A Coulomb centre in an anisotropic trap

A particle in three dimensions has H = p₁² + p₂² + (4/9)p₃² − 4/r + x² + y² + z², with ħ = 1 and momenta p₁, p₂, p₃ along x, y, z. Enclose its lowest energy E₀.

Bounds are rounded outwards (lower ones down, upper ones up). Gaps and percentages come from the rounded numbers as printed.

Split the coefficient of pᵢ² as sᵢ² + tᵢ². Expanding Σ‖(sᵢ∂ᵢ + κxᵢ/r)ψ‖² ≥ 0 gives Σsᵢ²pᵢ² ≥ (κ/r)Σsᵢ(1 − xᵢ²/r²) − κ², and the last sum is at least that of the two smallest sᵢ, so κ can be set to cancel the Coulomb term. The rest of each kinetic term goes to the trap, as t²p² + w²x² ≥ tw.

All of the kinetic energy: s = (1, 1, 2/3) needs κ = 4/(2/3 + 1) = 12/5, so E₀ ≥ −144/25 = −5.76.

One share for all axes: s = (24/25, 24/25, 16/25) leaves t = (7/25, 7/25, 14/75), and needs κ = 4/(16/25 + 24/25) = 5/2, so E₀ ≥ −25/4 + 7/25 + 7/25 + 14/75 = −1651/300 > −5.51.

A share for each axis: s = (24/25, 24/25, 2/3) leaves t = (7/25, 7/25, 0), and needs κ = 4/(2/3 + 24/25) = 150/61, so E₀ ≥ −22500/3721 + 7/25 + 7/25 > −5.49.

A radial state sees the averages over the axes, (22/27)(−∇² + V) with V = 27r²/22 − 54/(11r); call the bracket's lowest level ε. The state ψ = e^(−ar) has ⟨rⁿ⁺¹⟩/⟨rⁿ⟩ = (n + 3)/(2a), and kinetic energy a². So ⟨−∇² + V⟩ = a² + 81/(22a²) − 54a/11, which has a minimum near a = 2.65, and a = 5/2 gives ε ≤ 25/4 + 162/275 − 135/11 = −5977/1100 < −5.43. Hence, from the unrounded value, E₀ ≤ (22/27)ε ≤ −5977/1350 < −4.42.

So −5.49 ≤ E₀ ≤ −4.42, a gap of 18% of the kinetic energy (5.86). Numerically (uncertified) E₀ ≈ −4.722. On the same scale the lower bounds −5.76, −5.51 and −5.49 miss it by 18%, 13% and 13%, and the upper by 5.2%.